Temple and Schur bounds for Fe₄ as a sulfide-bridged cubane

Sites 1, 2, 3 are Fe²⁺ (s = 2); site 4 is Fe³⁺ (s = 5/2). H = Σ J Sᵢ·Sⱼ over 6 bonds (model values, cm⁻¹):
J = 150 on 1–4, 2–4
J = 110 on 2–3
J = 100 on 1–2, 1–3, 3–4
Bound E(S), the lowest energy of total spin S, and find the ground state's spin.

Bounds are rounded outwards (lower ones down, upper ones up), and the squared elements w and the terms of Schur's sum are rounded up. Errors and differences come from the printed numbers.

With S(…) summing spins, H is H₀ = 100 S₁·S₂ + 150 S(1,2)·S₄ + 100 S(1,2,4)·S₃ plus V = 10 S₂·S₃. If S(1,2) and S(1,2,4) have spins a and b, H₀ has Kambe's levels ε = −25 a(a+1) + 25 b(b+1) + 50 S(S+1) − 1556.25. Also 10 S₂·S₃ ≥ −10×2×(2 + 1) = −60.

By Weyl, a sector's nth level is at least its nth ε − 60; ρ is this bound for n = 2. Its first Kambe state has ⟨H⟩ = η ≥ E, where each bond of V adds J × projection factors × the dot product of the groups it joins. V's squared elements w to other states follow from 6j symbols, and only nonzero ones are listed. Temple gives E ≥ η − Σw/(ρ − η) if η < ρ. The Schur complement gives E ≥ L if L < ρ and Σ w/(ε − 60 − L) ≤ η − L.

S = 1/2, 9 multiplets: (a, b) = (4, 3/2) at ε = −1925, (4, 5/2) at −1800, (3, 3/2) at −1725, (3, 5/2) at −1600, …
  η = −1925 + 10×(−9/2) = −1970, and ρ = −1860.
  To (4, 5/2) at −1800: w = 10²×1/2 = 50
  To (3, 3/2) at −1725: w = 10²×243/140 < 173.6
  To (3, 5/2) at −1600: w = 10²×1/70 < 1.429
  Temple: E ≥ −1970 − 225.029/110 ≥ −1972.05.
  Schur: L = −1971.39 works, as 50/111.39 + 173.6/186.39 + 1.429/311.39 ≤ 0.449 + 0.932 + 0.005 = 1.386 ≤ 1.39.

S = 3/2, 15 multiplets: (a, b) = (4, 3/2) at ε = −1775, (3, 1/2) at −1650, (4, 5/2) at −1650, (3, 3/2) at −1575, …
  η = −1775 + 10×(−3) = −1805, and ρ = −1710.
  To (3, 1/2) at −1650: w = 10²×27/14 < 192.86
  To (4, 5/2) at −1650: w = 10²×7/4 = 175
  To (3, 3/2) at −1575: w = 10²×27/35 < 77.143
  To (3, 5/2) at −1450: w = 10²×1/20 = 5
  Temple: E ≥ −1805 − 450.003/95 ≥ −1809.74.
  Schur: L = −1809.17 works, as 192.86/99.17 + 175/99.17 + 77.143/174.17 + 5/299.17 ≤ 1.9448 + 1.7647 + 0.443 + 0.0168 = 4.1693 ≤ 4.17.

Diagonalization certifies −1971.13427 ≤ E(1/2) ≤ −1971.13426. Errors from that upper end, relative to η − E ≈ −1970 + 1971.13426 = 1.13426, with Schur and Ritz keeping the lowest Kambe states exactly:
  Weyl: ≥ −1985 (1222%)
  Temple: ≥ −1972.05 (81%)
  1 state: ≥ −1971.39 (23%), ≤ −1970 (100%)
  2 states: ≥ −1971.28 (13%), ≤ −1970.38 (66%)
  3 states: ≥ −1971.1370 (0.24%), ≤ −1971.114 (1.8%)
  5 states: ≥ −1971.13430 (<0.01%), ≤ −1971.13404 (0.019%)
Second-order perturbation theory, −1970 − 50/125 − 173.6/200 − 1.429/325 ≈ −1971.27, is too low by 12% of η − E.

For other spins Weyl gives E(5/2) ≥ −1585 from (4, 3/2), E(7/2) ≥ −1235 from (4, 3/2), E(9/2) ≥ −660 from (4, 5/2), and no less for the rest. So S = 1/2 is lowest, by between −1809.17 + 1971.13426 = 161.96426 and −1805 + 1971.13427 = 166.13427 cm⁻¹.